Ten strictly correlated electrons in an exponential cloud

In continuous three-dimensional space, ten electrons have a density ρ ∝ exp(−2r). Pairs at distance d repel with w = 1/d. V is the least mean repulsion of any plan, a joint distribution of the 10 positions with density ρ.

Bounds on V are rounded outwards (lower ones down, upper ones up), and percentages come from the printed numbers unless stated otherwise.

A first bound uses only ∫r²ρ = 10·3 = 30. As Σ_{i<j} d² = 10Σ|r_i|² − |Σr_i|², the mean d² of the 45 pairs is at most (2/9)·30 ≈ 6.67, and since w is falling and convex in d², V is at least 45 times w at that d²: V ≥ 17.4.

Upper bounds. The mean number N(r) within r is 1, 2, … at r = 0.551, 0.768, 0.957, 1.14, 1.34, 1.55, 1.81, 2.14, 2.66. Cut ρ into 2000 thin shells of equal weight, deal them into 200 equally likely configurations, optimize each one's angles and rotate it at random. Placing electrons at N(r) = t, 1 + t, 2 + t, … for 0 < t < 1 gives V ≤ 22.827, the zigzag t, 2 − t, 2 + t, 4 − t, 4 + t, … gives 22.747, and annealing the deal gives 22.732 (6 s).

Lower bounds. Suppose w ≥ g = u(r) + u(r′) + Σ_{l≤L} K_l(r, r′) P_l(cos θ) at all radii and mutual angles θ, where each kernel K_l is positive semidefinite. Summed over all pairs and self-pairs, its term is a sum of squared multipole moments, which average at least those of ρ (zero for l > 0). So V ≥ 9∫ρu + ½∬ρρK₀ − ½Σ∫ρK_l(r, r). A semidefinite program finds g in 18 radial splines, and interval arithmetic checks it everywhere, lowering it slightly where needed. Gaps to the best plan are relative to its repulsion:
L | unknowns | V ≥ | gap | time | g at r = r′ = 1.3
0 | 171 | 17.543 | 23% | 3 s | 0.385
1 | 342 | 22.000 | 3.2% | 9 s | 0.540 + 0.218 cos θ
2 | 513 | 22.586 | 0.64% | 11 s | 0.586 + 0.287 cos θ + 0.086 P₂
3 | 684 | 22.687 | 0.20% | 8 s | 0.610 + 0.329 cos θ + 0.133 P₂ + 0.032 P₃
4 | 855 | no gain | 0.20% | 6 s | 0.610 + 0.328 cos θ + 0.133 P₂ + 0.032 P₃
Terms of g under 0.0005 in size are left out.

So 22.687 ≤ V ≤ 22.732. What follows is uncertified. In the best plan, multipole fluctuations account for 3% of the unrounded gap (l = 2). The rest is any other l, w − g on the plan's pairs, and discretization.

The bound's derivative approximates the Kantorovich potential v = δV/δρ; a trap −v would balance the repulsion. The last three columns are averages over the best plan, for an electron at r and for the count within r:
r | N(r) | ρ | v − v(3.8) | r² × outward force | distance to nearest neighbour | count's variance
0.28 | 0.19 | 1.8 | 4.99 | 0.10 | 1.0 | 0.16
0.44 | 0.60 | 1.3 | 4.73 | 0.35 | 0.99 | 0.24
0.68 | 1.57 | 0.82 | 4.24 | 1.04 | 1.0 | 0.34
0.87 | 2.53 | 0.56 | 3.80 | 1.76 | 1.1 | 0.59
1.1 | 3.77 | 0.35 | 3.27 | 2.71 | 1.2 | 0.25
1.2 | 4.30 | 0.29 | 3.05 | 3.11 | 1.2 | 0.22
1.4 | 5.31 | 0.19 | 2.64 | 3.89 | 1.3 | 0.33
1.7 | 6.60 | 0.11 | 2.09 | 4.89 | 1.5 | 0.70
1.9 | 7.31 | 0.071 | 1.77 | 5.46 | 1.6 | 0.58
2.3 | 8.37 | 0.032 | 1.23 | 6.34 | 1.8 | 0.24
3 | 9.38 | 0.0079 | 0.539 | 7.35 | 2.4 | 0.42
3.8 | 9.81 | 0.0016 | 0 | 8.01 | 3.1 | 0.15

How closely the rounded series for g follow w at r = r′ = 1.3:
θ | w | L = 1 | L = 2 | L = 3
15° | 2.947 | 0.751 | 0.941 | 1.073
30° | 1.486 | 0.729 | 0.888 | 0.988
45° | 1.005 | 0.694 | 0.810 | 0.870
60° | 0.769 | 0.649 | 0.719 | 0.744
75° | 0.632 | 0.596 | 0.626 | 0.631
90° | 0.544 | 0.540 | 0.543 | 0.544
105° | 0.485 | 0.484 | 0.477 | 0.483
120° | 0.444 | 0.431 | 0.432 | 0.443
150° | 0.398 | 0.351 | 0.391 | 0.398
180° | 0.385 | 0.322 | 0.385 | 0.382

Each program's dual is a relaxed pair distribution. In any plan 10 + 2⟨Σ_{i<j} P_l(cos θ)⟩ is a mean square, but these distributions need to keep it nonnegative only for l ≤ L:
l | L = 1 | L = 2 | L = 3 | plan
1 | 0.3 | 0.05 | 0.1 | 0.1
2 | −30 | 1.9 | 1.4 | 1.7
3 | 22 | −18 | 2.8 | 2.2
4 | 36 | 41 | 12 | 16
5 | −3 | −2.5 | 22 | 16
6 | −5 | 23 | 5 | 4

Some of the plan's configurations, as radii and angles from the outermost, with their repulsion before rounding:
3.2 at 0°, 3.1 at 101°, 1.7 at 128°, 1.6 at 114°, 1.3 at 90°, 1.1 at 46°, 1.1 at 146°, 1.0 at 72°, 0.83 at 52°, 0.22 at 127°: repulsion 22.7
3.3 at 0°, 2.5 at 92°, 1.8 at 141°, 1.7 at 127°, 1.3 at 60°, 1.3 at 85°, 1.1 at 71°, 0.84 at 133°, 0.75 at 32°, 0.33 at 117°: repulsion 22.7
3.1 at 0°, 2.3 at 87°, 1.9 at 144°, 1.9 at 132°, 1.4 at 65°, 1.2 at 84°, 1.1 at 73°, 0.79 at 130°, 0.68 at 24°, 0.41 at 120°: repulsion 22.8
2.8 at 0°, 2.2 at 82°, 2.1 at 145°, 2.0 at 130°, 1.4 at 66°, 1.2 at 85°, 1.0 at 73°, 0.81 at 131°, 0.60 at 24°, 0.47 at 126°: repulsion 22.9
2.7 at 0°, 2.2 at 152°, 2.0 at 80°, 2.0 at 126°, 1.5 at 69°, 1.3 at 89°, 0.95 at 69°, 0.76 at 130°, 0.59 at 24°, 0.53 at 127°: repulsion 22.9